Raising a lower bound with cutting planes, one fixed square at a time: one C–N π bond and one lone pair of the molecule FC=NOCl with its C–N bond stretched to 1.85 Å

The molecule CHClFNO (SMILES FC=NOCl), with its C–N bond stretched from 1.25 to 1.85 Å. We keep 4 electrons in 4 localized RHF/6-31G orbitals, and freeze the other 44. Filled in the mean field: 1 = sp(N), 2 = π(C–N). Empty: 3 = π*(C–N), 4 = outer sp(N). Outer orbitals lie beyond the valence shells.

Let a_p and b_p remove an up and a down electron from orbital p, and E_pq = a_p†a_q + b_p†b_q. Then H = Σ h_pq E_pq + ½ Σ (pq|rs) (E_pq E_rs − δ_qr E_ps) is defined by these rounded integrals, with h_pq = h_qp and (pq|rs) = (qp|rs) = (rs|pq). Any others are set to zero. That can drop small repulsion integrals. With that and the rounding, this H is only a model of the active space. Energies are in millihartree.
h11 = −2427, h22 = −1792, h33 = −1441, h44 = −883, h14 = 327, h23 = 394
(11|11) = 749, (11|22) = 489, (11|33) = 406, (11|44) = 608, (22|22) = 463, (22|33) = 430, (22|44) = 420, (33|33) = 456, (33|44) = 358, (44|44) = 544
(12|12) = 66, (13|13) = 41, (14|14) = 118, (23|23) = 161, (24|24) = 19, (34|34) = 11
(11|14) = −166, (11|23) = −186, (22|14) = −82, (22|23) = −75, (33|14) = −65, (33|23) = 8, (44|14) = −100, (44|23) = −130
(12|13) = −52, (12|24) = −4, (12|34) = 11, (13|24) = 6, (13|34) = −10, (14|23) = 63, (24|34) = −12

E₀ is the lowest energy of this finite-basis H for N↑ = 2 up and N↓ = 2 down electrons. Write u_p = a_p†a_p and d_p = b_p†b_p for the occupations. ⟨H⟩ is linear in the moments, the expectation values of normal-ordered products, which make up the reduced density matrices (RDMs). As H is real, we can take the state to be real, so that a product and its adjoint have the same moment. We also average every state over exchanging up and down, so that ⟨d1⟩ = ⟨u1⟩ and so on. Minimizing ⟨H⟩ over all values of the moments that meet a chosen set of necessary conditions is a semidefinite program, and gives a lower bound (the variational 2-RDM method, or bootstrap).

The N-representability conditions that we impose are:
- Sum rules: ⟨(N↑ − 2)X⟩ = ⟨(N↓ − 2)X⟩ = 0, where X is 1, a_p†a_q or b_p†b_q.
- The square O†O has ⟨O†O⟩ ≥ 0 for every real combination O of the operators in a chosen basis, so that their moment matrix ⟨A†B⟩ is positive semidefinite. It has a block for each way of changing N↑ and N↓, up to exchanging them: a†a (with b†b and 1), a†b, aa, ba, a†a†, a†b†, a and a†. Complete blocks give the P (pair), Q (hole pair) and G (particle–hole) conditions.

For a cubic operator O, the three-body terms cancel in the anticommutator {O†, O} = O†O + OO†, which we take as its square. So ⟨{O†, O}⟩ ≥ 0 is one more condition on the same moments (Erdahl). Cubic operators in the basis get blocks of their own, with entries ⟨{A†, B}⟩. The blocks are a†aa (with b†ba) and b†aa, which if complete give the T2 condition, and aaa and baa, which give T1.

This H is small enough to diagonalize, so we do that first. To make a trial state, we take the main kets of the exact lowest state, and optimize and round their amplitudes. This trial state, which we don't normalize, gives an upper bound. In its kets, pq creates the singlet pair a_p†b_q† + a_q†b_p†, and pp creates a_p†b_p†.
ψ = 1000|11 22⟩ − 353|11 33⟩ + 78|11 23⟩ − 41|22 44⟩ − 20|22 33⟩ − 19|14 23⟩ + 17|33 44⟩ + 7|12 34⟩ − 5|11 44⟩ + 5|14 33⟩ − 4|14 22⟩
Its energy is U ≈ −5470.196, and its correlation energy, counted from its first ket, is 68. The orbitals hold 1.99, 1.77, 0.23 and 0.01 electrons. By the gap we mean U minus the lower bound, and by a gain or loss a rise or fall of the lower bound. We also use E₀ to judge our progress and decide when to stop.

We start with every linear and quadratic operator in the basis. The bound is then −5471.200.

Instead of enlarging the basis, we now add cutting planes: single conditions ⟨{O†, O}⟩ ≥ 0, in which O has up to 6 terms with fixed coefficients. The most violated cut on a few operators is the lowest eigenvector of their moment matrix at the minimizer. We also try 1 − θ times that matrix plus θ times the trial state's, which favours an O that nearly annihilates ψ. The eigenvectors are scaled and rounded to integers.

If the square averages to −v at the minimizer and to s in ψ, then moving the minimizer a fraction v/(v + s) of the way to ψ satisfies the cut. So its gain has the ceiling gap × v/(v + s). At each step we search the cubic operators for small sets that give a violated cut, and shortlist up to ten by cheap estimates that use ψ. We make their cuts for θ = 0, 0.5, 0.8 and 0.95, and discard any that the minimizer satisfies. We try the rest by solving again, and keep the best. Those that we show or work through are picked afterwards: the winner, and a random sample that favours cuts from the same set. Choices are made before rounding, and ties or very near ties are broken arbitrarily. Gains, losses and computed bounds follow from the rounded gaps, so a very small gain or loss shows as zero. Moments, matrix entries, weights and other diagnostics are each rounded from unrounded values, so they can disagree in the last digits, or show as zero when small. Numbers are computed in floating point unless they are called proved. Proved bounds are rounded outwards, and the windows between them come from the printed numbers, as do percentages. By the minimizer we mean the optimal moments, taken near their analytic centre if they aren't unique.

The dual solution is a certificate: it writes ⟨H⟩ as the bound plus nonnegative terms, such as weighted squares. A term's slack is its value in ψ, so the slacks add up to the gap and show where the bound, or ψ, falls short. In a tight certificate, an operator's square can therefore have a large weight only if the operator nearly annihilates ψ. A certificate's split into squares isn't unique, so squares that we quote in different places can come from different splits.

Step 1. The gap is 1.004. We try 28 cuts, and show 7.
Slack in each block or other part of the certificate, leaving out any that rounds to zero: a†a 0.72, a†b 0.07, aa 0.01, ba 0.08, a†a† 0.01, a†b† 0.11.
Terms with most slack, taking at most one from each block: the square of a2†a3 + b2†b3 + 0.52 a1†a4 − 0.6 + … with weight 135 has 0.27; the square of a1†b2† + a2†b1† − 0.52 a1†b3† − 0.52 a3†b1† + … with weight 45 has 0.06.
The minimizer has ⟨u3d4⟩ = 0.0016 (0.0009 in ψ) and ⟨a1†b4†b2a3⟩ = −0.00071 (−0.00042 in ψ; coefficient 24 in ⟨H⟩, counting every term with this moment). For A = b3†a4a1 and B = b1†a2a1,
⟨{A†, A}⟩ = ⟨u3⟩ + ⟨u1u4⟩ − ⟨u1d3⟩ − ⟨u3d4⟩ = −0.00003
⟨{A†, B}⟩ = −⟨a1†b4†b2a3⟩ = 0.00071, ⟨{B†, B}⟩ = ⟨u1⟩ + ⟨u1u2⟩ − ⟨u1d1⟩ − ⟨u1d2⟩ = 0.0005
In ψ, these entries are 0.00037; 0.000416, 0.00067.
θ | O | ⟨{O†, O}⟩ | in ψ | ceiling | gain
0 | 2A − B | −0.0025 | 0.00049 | 0.84 | 0.086
0.5 | 3A − 2B | −0.0068 | 0.0010 | 0.88 | 0.088
0 | 12 b2†a2a1 − 10 b3†a3a1 − 10 b3†a4a2 − 8 b1†a4a1 + 3 b2†a4a3 + 2 b3†a2a1 | −0.39 | 0.054 | 0.88 | 0.112
0.8 | 36 b2†a2a1 − 35 b3†a4a2 − 26 b3†a3a1 + 11 b2†a4a3 + 5 b3†a2a1 | −2.6 | 0.02 | 1.00 | 0.231
0 | 12 b2a4a3 + 10 b3a3a1 + 10 b3a4a2 − 8 b1a3a2 + 3 b2a2a1 + 2 b3a4a3 | −0.39 | 0.054 | 0.88 | 0.112
0 | 14 b1a4a1 − b2a4a2 | −0.047 | 0.0054 | 0.90 | 0.066
0.5 | 3 b3a3a2 − 2 b1a4a3 | −0.0068 | 0.0010 | 0.88 | 0.088
We keep the square of 36 b2†a2a1 − 35 b3†a4a2 − 26 b3†a3a1 + 11 b2†a4a3 + 5 b3†a2a1. To see why b2†a2a1 and b3†a2a1 go together, note that b2†a2a1|11 23⟩ = −b3†a2a1|11 22⟩. These kets have amplitudes 78 and 1000 in ψ, so they cancel in b2†a2a1 + 0.078 b3†a2a1. Its square averages to 0.00061 in ψ, against 0.0060 for b2†a2a1 alone.

Step 2. The gap is 0.773. We try 24 cuts, and show 7.
The minimizer has ⟨u4⟩ = 0.00308 (0.00274 in ψ) and ⟨a1†b1†b2a2⟩ = 0.0072 (0.0064 in ψ; coefficient 132 in ⟨H⟩). For A = b1a4a1 and B = b2a4a2,
⟨{A†, A}⟩ = 1 − 2⟨u1⟩ − ⟨u4⟩ + ⟨u1u4⟩ + ⟨u1d1⟩ + ⟨u1d4⟩ = 0.00018
⟨{A†, B}⟩ = ⟨a1†b1†b2a2⟩ = 0.0072, ⟨{B†, B}⟩ = 1 − 2⟨u2⟩ − ⟨u4⟩ + ⟨u2u4⟩ + ⟨u2d2⟩ + ⟨u2d4⟩ = 0.111
In ψ, these entries are 0.0003723; 0.006365, 0.1107.
θ | O | ⟨{O†, O}⟩ | in ψ | ceiling | gain
0 | 13A − B | −0.046 | 0.0081 | 0.66 | 0.078
0.5 | 15A − B | −0.065 | 0.0035 | 0.73 | 0.103
0.8 | 16A − B | −0.073 | 0.0023 | 0.75 | 0.107
0.95 | 17A − B | −0.082 | 0.0019 | 0.76 | 0.106
0.8 | 32 a1†a3a2 + 2 b2†b1a3 − b4†b3a3 | −0.46 | 0.055 | 0.69 | 0.126
0.5 | 13 b2†a4a1 + 5 b3†a4a1 + b1†a4a2 | −0.13 | 0.009 | 0.72 | 0.118
0.5 | 15 b2a3a2 − b1a3a1 | −0.12 | 0.009 | 0.72 | 0.064
We keep the square of 32 a1†a3a2 + 2 b2†b1a3 − b4†b3a3. Note that a1†a3a2|22 33⟩ = −b2†b1a3|11 33⟩. These kets have amplitudes −20 and −353 in ψ, so they cancel in a1†a3a2 + 0.057 b2†b1a3. Its square averages to 0.000092 in ψ, against 0.00046 for a1†a3a2 alone.

Step 3. The gap is 0.647. We try 20 cuts, and show 7.
Slack by part: a†a 0.24, a†b 0.11, aa 0.01, ba 0.12, a†a† 0.01, a†b† 0.13, cuts 0.03.
Terms with most slack: the square of a1†a4 + b1†b4 + 0.22 u3 − 0.37 + … with weight 609 has 0.13; the square of a1†b2† + a2†b1† − 0.51 a1†b3† − 0.51 a3†b1† + … with weight 76 has 0.10.
The minimizer has ⟨a2†a3⟩ = 0.0425 (0.0442 in ψ; coefficient 1576 in ⟨H⟩). For A = b2†a4a1, B = b3†a4a1 and C = b1†a2a1,
⟨{A†, A}⟩ = ⟨u2⟩ + ⟨u1u4⟩ − ⟨u1d2⟩ − ⟨u2d4⟩ = 0.00033
⟨{A†, B}⟩ = ⟨a2†a3⟩ − ⟨d1a2†a3⟩ − ⟨d4a2†a3⟩ = −0.000677, ⟨{B†, B}⟩ = ⟨u3⟩ + ⟨u1u4⟩ − ⟨u1d3⟩ − ⟨u3d4⟩ = 0.00042
⟨{A†, C}⟩ = −⟨a1†b4†b2a2⟩ = 0.00037, ⟨{B†, C}⟩ = −⟨a1†b4†b2a3⟩ = 0.000736, ⟨{C†, C}⟩ = ⟨u1⟩ + ⟨u1u2⟩ − ⟨u1d1⟩ − ⟨u1d2⟩ = 0.000954
In ψ, these entries are 0.00037; 0, 0.00037; 0.0001, 0.000416, 0.00067.
θ | O | ⟨{O†, O}⟩ | in ψ | ceiling | gain
0 | 2A + 2B − C | −0.0059 | 0.0016 | 0.51 | 0.096
0.5 | 3B − 2C + 2A | −0.011 | 0.0017 | 0.56 | 0.124
0.95 | 3B − 2C + A | −0.0064 | 0.0010 | 0.56 | 0.087
0.5 | b2†a3a2 − b3†a3a2 | −0.0011 | 0.00017 | 0.56 | 0.097
0 | 28 b1a4a2 − 17 b1a4a3 + 2 b1a3a1 + b4a4a3 | −1.0 | 0.09 | 0.59 | 0.054
0.8 | 2 b3a3a2 + b4a3a1 + b2a3a2 | −0.0038 | 0.00059 | 0.56 | 0.112
0.5 | 3 b3a3a2 + 2 b2a3a2 − 2 b1a4a3 | −0.011 | 0.0017 | 0.56 | 0.124
We keep the square of 3 b3†a4a1 − 2 b1†a2a1 + 2 b2†a4a1. Since b2†a4a1 takes an electron from the nearly empty outer sp(N), and its adjoint puts an electron into the nearly full sp(N), both nearly annihilate ψ, and its square averages to only 0.0004 there.

Step 4. The gap is 0.523. We try 24 cuts, and show 7.
For A = b2a4a1 and B = b4a2a1,
⟨{A†, A}⟩ = 1 − ⟨u1⟩ − ⟨u2⟩ − ⟨u4⟩ + ⟨u1u4⟩ + ⟨u1d2⟩ + ⟨u2d4⟩ = 0.000004
⟨{A†, B}⟩ = ⟨a2†b4†b2a4⟩ = −0.00071, ⟨{B†, B}⟩ = 1 − ⟨u1⟩ − ⟨u2⟩ − ⟨u4⟩ + ⟨u1u2⟩ + ⟨u1d4⟩ + ⟨u2d4⟩ = 0.0010
In ψ, these entries are 0.000086; −0.000233, 0.000668.
θ | O | ⟨{O†, O}⟩ | in ψ | ceiling | gain
0 | 2A + B | −0.0018 | 0.00008 | 0.50 | 0.017
0.8 | 3A + B | −0.0032 | 0.00004 | 0.52 | 0.017
0.5 | 34 b1†a3a1 + 16 b3†a3a2 + 15 b4†a4a2 + 3 b1†a4a2 − b4†a2a1 | −1.2 | 0.05 | 0.50 | 0.021
0.5 | 16 b4†a4a1 − 7 b4†a3a2 − 6 b2†a2a1 + 6 b3†a3a1 − b3†a2a1 | −0.23 | 0.016 | 0.49 | 0.040
0.5 | 25 b4†a4a1 − 12 b2†a2a1 − b3†a2a1 | −0.33 | 0.008 | 0.51 | 0.026
0.95 | b2†a3a2 − b3†a3a2 | −0.00053 | 0.00017 | 0.40 | 0.035
0.95 | 29 b4a3a2 − 11 b2a4a3 − 4 b4a4a1 − 2 b3a4a2 − b3a4a3 | −0.47 | 0.002 | 0.52 | 0.034
We keep the square of 16 b4†a4a1 − 7 b4†a3a2 − 6 b2†a2a1 + 6 b3†a3a1 − b3†a2a1. Note that b3†a3a1|11 23⟩ = b3†a2a1|11 22⟩. These kets have amplitudes 78 and 1000 in ψ, so they cancel in b3†a3a1 − 0.078 b3†a2a1. Its square averages to 0.0012 in ψ, against 0.0065 for b3†a3a1 alone.

Step 5. The gap is 0.483. We try 27 cuts, and show 6.
Slack by part: a†a 0.160, a†b 0.136, aa 0.005, ba 0.041, a†a† 0.005, a†b† 0.069, cuts 0.067.
Terms with most slack: the square of a1†a4 + b1†b4 + 0.2 a2†a3 + 0.2 b2†b3 + … with weight 635 has 0.10; the square of a1†b3 + 0.92 a2†b4 + 0.41 a1†b2 + 0.1 a3†b4 + … with weight 121 has 0.09; the square of a1†b2† + a2†b1† − 0.32 a1†b3† − 0.32 a3†b1† + … with weight 68 has 0.05.
The minimizer has ⟨d3a2†a3⟩ = −0.0256 (−0.0243 in ψ; coefficient 32 in ⟨H⟩) and ⟨a2†a3⟩ = 0.0449 (0.0442 in ψ; coefficient 1576 in ⟨H⟩). For A = b2†a3a2 and B = b3†a3a2,
⟨{A†, A}⟩ = ⟨u2⟩ + ⟨u2u3⟩ − ⟨u2d2⟩ − ⟨u2d3⟩ = −0.00004
⟨{A†, B}⟩ = ⟨a2†a3⟩ − ⟨d2a2†a3⟩ − ⟨d3a2†a3⟩ = 0.00036, ⟨{B†, B}⟩ = ⟨u3⟩ + ⟨u2u3⟩ − ⟨u2d3⟩ − ⟨u3d3⟩ = 0.00020
In ψ, these entries are 0.000086; 0, 0.000086.
θ | O | ⟨{O†, O}⟩ | in ψ | ceiling | gain
0 | 3A − 2B | −0.0039 | 0.0011 | 0.38 | 0.030
0.5 | A − B | −0.00056 | 0.00017 | 0.37 | 0.030
0.95 | 39 b2†a4a1 + 36 b1†a3a1 + 29 b3†a4a1 + 5 b1†a4a2 − b4†a2a1 | −1.8 | 0.02 | 0.48 | 0.084
0.8 | 39 b3†a4a1 + 26 b2†a4a1 + 16 b4†a4a2 + 2 b1†a4a2 + 2 b4†a3a1 − b1†a4a3 | −1.2 | 0.08 | 0.45 | 0.079
0.95 | 40 b3a3a2 + 24 b2a3a2 + 3 b4a3a1 − b1a2a1 − b1a3a1 | −0.56 | 0.16 | 0.38 | 0.016
0.95 | b2a4a1 − b3a4a1 | −0.00056 | 0.00017 | 0.37 | 0.030
We keep the square of 39 b2†a4a1 + 36 b1†a3a1 + 29 b3†a4a1 + 5 b1†a4a2 − b4†a2a1. Note that (b1†a3a1)†|14 23⟩ = −(b1†a4a2)†|11 33⟩ and (b1†a3a1)†|12 34⟩ = (b1†a4a2)†|11 33⟩. In ψ, |14 23⟩, |12 34⟩ and |11 33⟩ have amplitudes −19, 7 and −353, so they cancel in the adjoint of b1†a3a1 + 0.074 b1†a4a2. Its square averages to 0.00057 in ψ, against 0.0012 for b1†a3a1 alone.

Step 6. The gap is 0.399. We try 17 cuts, and show 5.
The minimizer has ⟨a1†b3†b4a2⟩ = −0.0030 (−0.0024 in ψ; coefficient 44 in ⟨H⟩) and ⟨u3⟩ = 0.112 (0.116 in ψ). For A = b4†a4a1, B = b3†a4a2 and C = b2†a4a3,
⟨{A†, A}⟩ = ⟨u4⟩ + ⟨u1u4⟩ − ⟨u1d4⟩ − ⟨u4d4⟩ = −0.000022
⟨{A†, B}⟩ = −⟨a1†b3†b4a2⟩ = 0.00301, ⟨{B†, B}⟩ = ⟨u3⟩ + ⟨u2u4⟩ − ⟨u2d3⟩ − ⟨u3d4⟩ = 0.1078
⟨{A†, C}⟩ = −⟨a1†b2†b4a3⟩ = 0.00784, ⟨{B†, C}⟩ = −⟨a2†b2†b3a3⟩ = 0.3068, ⟨{C†, C}⟩ = ⟨u2⟩ − ⟨u2d3⟩ − ⟨u2d4⟩ + ⟨u3u4⟩ = 0.883
In ψ, these entries are 0.000086; 0.00242, 0.1107; 0.00624, 0.3099, 0.876.
θ | O | ⟨{O†, O}⟩ | in ψ | ceiling | gain
0.5 | 20A − 4B + C | −0.023 | 0.065 | 0.104 | 0.001
0 | 11 b1†a2a1 − 10 b3†a4a1 + 8 b1†a3a1 + b1†a4a2 | −0.082 | 0.067 | 0.220 | 0.019
0.5 | 33 b1†a3a1 + 28 b1†a2a1 − 20 b3†a4a1 + 3 b1†a4a2 − b4†a2a1 | −1.1 | 0.11 | 0.36 | 0.039
0.8 | 3 b2a3a2 − 2 b4a2a1 | −0.0015 | 0.0010 | 0.239 | 0.008
0 | 31 b1a4a2 − 27 b1a4a3 + 21 b3a3a2 + 3 b1a3a1 + b4a4a3 | −1.0 | 0.14 | 0.35 | 0.038
We keep the square of 33 b1†a3a1 + 28 b1†a2a1 − 20 b3†a4a1 + 3 b1†a4a2 − b4†a2a1. Note that b1†a3a1|14 23⟩ = −b4†a2a1|11 22⟩ and b1†a3a1|12 34⟩ = b4†a2a1|11 22⟩. In ψ, |14 23⟩, |12 34⟩ and |11 22⟩ have amplitudes −19, 7 and 1000, so they cancel in b1†a3a1 − 0.026 b4†a2a1. Its square averages to 0.00063 in ψ, against 0.0012 for b1†a3a1 alone.

Step 7. The gap is 0.360. We try 28 cuts, and show 6.
Slack by part: a†a 0.151, a†b 0.042, aa 0.005, ba 0.049, a†a† 0.005, a†b† 0.048, cuts 0.060.
Terms with most slack: the square of a1†a4 + b1†b4 + 0.21 a2†a3 + 0.21 b2†b3 + … with weight 602 has 0.08; the square of a2†b3 + 0.73 a1†b1 + 0.67 a4†b4 − 0.55 a3†b3 + … with weight 139 has 0.037.
For A = b1a4a1 and B = b2a4a2,
⟨{A†, A}⟩ = 1 − 2⟨u1⟩ − ⟨u4⟩ + ⟨u1u4⟩ + ⟨u1d1⟩ + ⟨u1d4⟩ = 0.000307
⟨{A†, B}⟩ = ⟨a1†b1†b2a2⟩ = 0.00656, ⟨{B†, B}⟩ = 1 − 2⟨u2⟩ − ⟨u4⟩ + ⟨u2u4⟩ + ⟨u2d2⟩ + ⟨u2d4⟩ = 0.110
In ψ, these entries are 0.0003723; 0.006365, 0.1107.
θ | O | ⟨{O†, O}⟩ | in ψ | ceiling | gain
0 | 16A − B | −0.021 | 0.0023 | 0.32 | 0.010
0.8 | 17A − B | −0.024 | 0.0019 | 0.33 | 0.010
0.95 | 22 b3†a4a1 − 21 b3†a3a2 + 17 b4†a4a2 − 7 b1†a3a1 + 2 b4†a3a1 − b1†a4a3 | −0.39 | 0.003 | 0.36 | 0.025
0.95 | 38 b1†a3a2 + 5 b2†a3a1 − b3†a2a1 | −0.16 | 0.001 | 0.36 | 0.011
0.8 | 40 b3a4a1 + 35 b4a3a1 − 35 b3a3a2 − 15 b1a4a2 + 4 b4a4a2 + 2 b1a2a1 | −1.4 | 0.05 | 0.35 | 0.024
0.8 | 40 b1a4a1 − 6 b2a4a2 − b3a4a3 | −0.11 | 0.090 | 0.198 | 0.004
We keep the square of 22 b3†a4a1 − 21 b3†a3a2 + 17 b4†a4a2 − 7 b1†a3a1 + 2 b4†a3a1 − b1†a4a3. Since b3†a4a1 takes an electron from the nearly empty outer sp(N), and its adjoint puts an electron into the nearly full sp(N), both nearly annihilate ψ, and its square averages to only 0.0004 there.

Step 8. The gap is 0.335. We try 28 cuts, and show 8.
The minimizer has ⟨d3a2†a3⟩ = −0.0250 (−0.0243 in ψ; coefficient 32 in ⟨H⟩) and ⟨a2†a3⟩ = 0.0448 (0.0442 in ψ; coefficient 1576 in ⟨H⟩). For A = b2†a3a2, B = b3†a3a2 and C = b4†a4a3,
⟨{A†, A}⟩ = ⟨u2⟩ + ⟨u2u3⟩ − ⟨u2d2⟩ − ⟨u2d3⟩ = 0.000085
⟨{A†, B}⟩ = ⟨a2†a3⟩ − ⟨d2a2†a3⟩ − ⟨d3a2†a3⟩ = 0.00019, ⟨{B†, B}⟩ = ⟨u3⟩ + ⟨u2u3⟩ − ⟨u2d3⟩ − ⟨u3d3⟩ = −0.00002
⟨{A†, C}⟩ = ⟨a2†b4†b2a4⟩ = −0.00016, ⟨{B†, C}⟩ = ⟨a2†b4†b3a4⟩ = 0.00013, ⟨{C†, C}⟩ = ⟨u4⟩ + ⟨u3u4⟩ − ⟨u3d4⟩ − ⟨u4d4⟩ = 0.0006
In ψ, these entries are 0.0000859; 0, 0.000086; −0.000233, 0.000055, 0.000668.
θ | O | ⟨{O†, O}⟩ | in ψ | ceiling | gain
0 | 2A − 2B + C | −0.0018 | 0.00020 | 0.30 | 0.019
0.8 | 3A − 2B + C | −0.0025 | 0.00017 | 0.31 | 0.021
0.95 | 5A − 2B + 2C | −0.0036 | 0.00006 | 0.33 | 0.006
0.8 | 40 b3†a3a2 − 30 b2†a3a2 − 19 b4†a4a2 − 2 b4†a3a1 + b1†a4a3 | −0.66 | 0.087 | 0.30 | 0.008
0 | 17 b4†a3a2 + 14 b2†a2a1 − 11 b3†a3a1 + 2 b3†a2a1 − b3†a4a2 | −0.15 | 0.035 | 0.272 | 0.012
0 | 40 b3a4a1 − 32 b2a4a1 + 18 b4a3a1 + 2 b4a4a2 + b1a2a1 | −0.67 | 0.10 | 0.291 | 0.009
0.95 | 5 b2a4a1 + 2 b4a2a1 − 2 b3a4a1 | −0.0036 | 0.00006 | 0.33 | 0.006
0.5 | b2a4a1 − b3a4a1 | −0.00031 | 0.00017 | 0.216 | 0.012
We keep the square of 3 b2†a3a2 − 2 b3†a3a2 + b4†a4a3.

Step 9. The gap is 0.314. We try 18 cuts, and show 6.
The minimizer has ⟨u1d3⟩ = 0.1140 (0.1149 in ψ). For A = b3a4a1 and B = b1a4a3,
⟨{A†, A}⟩ = 1 − ⟨u1⟩ − ⟨u3⟩ − ⟨u4⟩ + ⟨u1u4⟩ + ⟨u1d3⟩ + ⟨u3d4⟩ = −0.00006
⟨{A†, B}⟩ = ⟨a1†b3†b1a3⟩ = −0.00033, ⟨{B†, B}⟩ = 1 − ⟨u1⟩ − ⟨u3⟩ − ⟨u4⟩ + ⟨u1d3⟩ + ⟨u1d4⟩ + ⟨u3u4⟩ = 0.0007
In ψ, these entries are 0.000086; −0.000233, 0.000668.
θ | O | ⟨{O†, O}⟩ | in ψ | ceiling | gain
0 | 3A + B | −0.0018 | 0.00004 | 0.31 | 0.008
0 | 3 b3†a3a2 + b1†a2a1 | −0.0018 | 0.00004 | 0.31 | 0.008
0.5 | 40 b2†a4a1 − 37 b4†a4a3 + 28 b3†a4a1 − 23 b4†a4a2 + b4†a2a1 | −0.91 | 0.19 | 0.260 | 0.008
0.95 | 5 b2†a4a1 + 3 b3†a4a1 − 3 b4†a4a3 − 2 b4†a4a2 | −0.010 | 0.0031 | 0.240 | 0.007
0 | 40 b2a3a2 − 37 b4a2a1 + 33 b3a3a2 + 27 b4a3a1 + b4a4a3 | −1.1 | 0.21 | 0.264 | 0.008
0.95 | 39 b4a4a1 + 25 b3a4a2 + 13 b2a4a3 + 3 b3a4a3 + 2 b3a3a1 | −0.60 | 0.003 | 0.31 | 0.009
We keep the square of 39 b4a4a1 + 25 b3a4a2 + 13 b2a4a3 + 3 b3a4a3 + 2 b3a3a1.

Step 10. The gap is 0.305. We try 24 cuts, and show 6.
For A = b1†a3a2 and B = b2†a3a1,
⟨{A†, A}⟩ = ⟨u1⟩ − ⟨u1d2⟩ − ⟨u1d3⟩ + ⟨u2u3⟩ = 0.000334
⟨{A†, B}⟩ = −⟨a1†b1†b2a2⟩ = −0.00655, ⟨{B†, B}⟩ = ⟨u2⟩ + ⟨u1u3⟩ − ⟨u1d2⟩ − ⟨u2d3⟩ = 0.111
In ψ, these entries are 0.0003723; −0.006365, 0.1107.
θ | O | ⟨{O†, O}⟩ | in ψ | ceiling | gain
0 | 16A + B | −0.013 | 0.0023 | 0.259 | 0.009
0.5 | 17A + B | −0.015 | 0.0019 | 0.271 | 0.011
0.5 | 10 b3†a4a3 − 9 b1†a4a1 + 5 b2†a4a2 − b3†a4a2 | −0.057 | 0.0028 | 0.291 | 0.014
0 | 40 b4†a4a3 − 28 b2†a3a2 + 2 b1†a4a2 − b4†a2a1 | −0.46 | 0.22 | 0.206 | 0.018
0.5 | 40 b2a4a1 − 28 b4a2a1 + 19 b1a4a2 + 4 b1a3a1 + b4a4a3 | −0.58 | 0.34 | 0.192 | 0.005
0 | 16 b1a4a1 − b2a4a2 | −0.013 | 0.0023 | 0.259 | 0.009
We keep the square of 40 b4†a4a3 − 28 b2†a3a2 + 2 b1†a4a2 − b4†a2a1.

Step 11. The gap is 0.287. We try 10 cuts, and show 5.
The minimizer has ⟨u1u2⟩ = 0.877 (0.882 in ψ). For A = b1†a2a1 and B = b4†a4a2,
⟨{A†, A}⟩ = ⟨u1⟩ + ⟨u1u2⟩ − ⟨u1d1⟩ − ⟨u1d2⟩ = 0.00045
⟨{A†, B}⟩ = ⟨a1†b4†b1a4⟩ = 0.00090, ⟨{B†, B}⟩ = ⟨u4⟩ + ⟨u2u4⟩ − ⟨u2d4⟩ − ⟨u4d4⟩ = 0.00131
In ψ, these entries are 0.0006685; 0.0009015, 0.00122.
θ | O | ⟨{O†, O}⟩ | in ψ | ceiling | gain
0 | 3A − 2B | −0.0015 | 0.00008 | 0.272 | 0.013
0.8 | 4A − 3B | −0.0026 | 0.00004 | 0.283 | 0.014
0.5 | 40 b1a4a3 − 13 b2a3a2 − 2 b4a4a2 − b1a2a1 | −0.29 | 0.15 | 0.189 | 0.009
0.5 | 40 b1a4a3 − 2 b4a4a2 − b1a2a1 | −0.071 | 0.25 | 0.063 | 0.000
0.5 | 3 b1a4a3 + 2 b4a3a1 | −0.0015 | 0.00008 | 0.272 | 0.013
We keep the square of 4 b1†a2a1 − 3 b4†a4a2.

Steps 12 to 22, showing only what we keep:
step | gap | θ | O | ⟨{O†, O}⟩ | in ψ | ceiling | gain
12 | 0.273 | 0.95 | 38 b1†a3a2 + 5 b2†a3a1 − b3†a2a1 | −0.083 | 0.0006 | 0.271 | 0.012
13 | 0.261 | 0 | 26 b4†a4a2 − 23 b2†a4a1 − 18 b4†a4a3 − 2 b1†a4a2 + 2 b4†a3a1 − b1†a4a3 | −0.31 | 0.052 | 0.224 | 0.005
14 | 0.256 | 0 | 31 b3†a3a2 + 29 b1†a3a1 − 28 b2†a3a2 + 25 b1†a2a1 + 3 b1†a4a2 − b4†a2a1 | −0.55 | 0.013 | 0.250 | 0.015
15 | 0.241 | 0.95 | 28 b2a4a3 + 27 b4a4a1 + 20 b2a3a1 + 15 b2a4a2 + 7 b3a4a3 − 2 b2a2a1 | −0.30 | 0.001 | 0.240 | 0.006
16 | 0.235 | 0 | 40 b2†a3a2 − 33 b1†a3a1 − 3 b1†a4a2 + b4†a2a1 | −0.18 | 0.17 | 0.121 | 0.004
17 | 0.231 | 0 | 40 b2†a3a2 − 38 b4†a4a3 − 2 b1†a4a2 + b4†a2a1 | −0.086 | 0.22 | 0.065 | 0.003
18 | 0.228 | 0 | 28 b2a4a3 − 17 b1a4a1 + 10 b3a3a1 + 5 b2a4a2 + 4 b3a4a3 + 3 b2a2a1 | −0.18 | 0.15 | 0.124 | 0.002
19 | 0.226 | 0 | 28 b3†a4a1 + 20 b4†a4a2 − 11 b4†a4a3 + 2 b4†a3a1 − b1†a4a3 | −0.10 | 0.003 | 0.219 | 0.004
20 | 0.222 | 0 | 4 b4†a4a3 − 3 b1†a3a1 | −0.0011 | 0.00004 | 0.214 | 0.005
21 | 0.217 | 0.5 | 40 b1†a2a1 − 29 b2†a4a1 − 14 b1†a3a1 − 2 b1†a4a2 + 2 b4†a3a1 − b1†a4a3 | −0.27 | 0.033 | 0.193 | 0.005
22 | 0.212 | 0 | 38 b3†a3a1 + 30 b1†a3a2 + 17 b3†a4a2 + 10 b2†a3a1 − 6 b3†a2a1 − 5 b2†a4a3 | −0.43 | 0.19 | 0.147 | 0.003

With 22 cuts, the bound is −5470.405 and the gap is 0.209. We stop here, because our limited search finds no candidate that gains much, though a wider one might. These are the cuts' weights in the final certificate, and what each is now worth:
step | gain when added | weight now | loss if removed now
1 | 0.231 | 0.056 | 0.062
2 | 0.126 | 0 | 0.000
3 | 0.124 | 0 | 0.000
4 | 0.040 | 0.16 | 0.003
5 | 0.084 | 0.092 | 0.051
6 | 0.039 | 0 | 0.000
7 | 0.025 | 0.089 | 0.008
8 | 0.021 | 34 | 0.039
9 | 0.009 | 0.22 | 0.068
10 | 0.018 | 0 | 0.000
11 | 0.014 | 0 | 0.000
12 | 0.012 | 0.16 | 0.004
13 | 0.005 | 0.003 | 0.000
14 | 0.015 | 0.058 | 0.029
15 | 0.006 | 0.005 | 0.000
16 | 0.004 | 0.016 | 0.001
17 | 0.003 | 0 | 0.000
18 | 0.002 | 0.022 | 0.003
19 | 0.004 | 0.20 | 0.013
20 | 0.005 | 14 | 0.010
21 | 0.005 | 0.046 | 0.007
22 | 0.003 | 0.021 | 0.003
Putting the cuts' terms into the basis instead (33 more operators), so that the solver can choose the coefficients, leaves a gap of 0.115.

Completing every cubic block would leave a gap of 0.019.

The sum-of-squares certificate for the conditions that we chose, rounded to rational numbers and verified in exact arithmetic, proves E₀ ≥ −5470.406.

With the trial state, we have proved −5470.406 ≤ E₀ ≤ −5470.196, a window of 0.210, or 0.31% of ψ's correlation energy. Our earlier diagonalization gave E₀ ≈ −5470.216, so the lower bound is off by 0.190 and the upper by 0.020.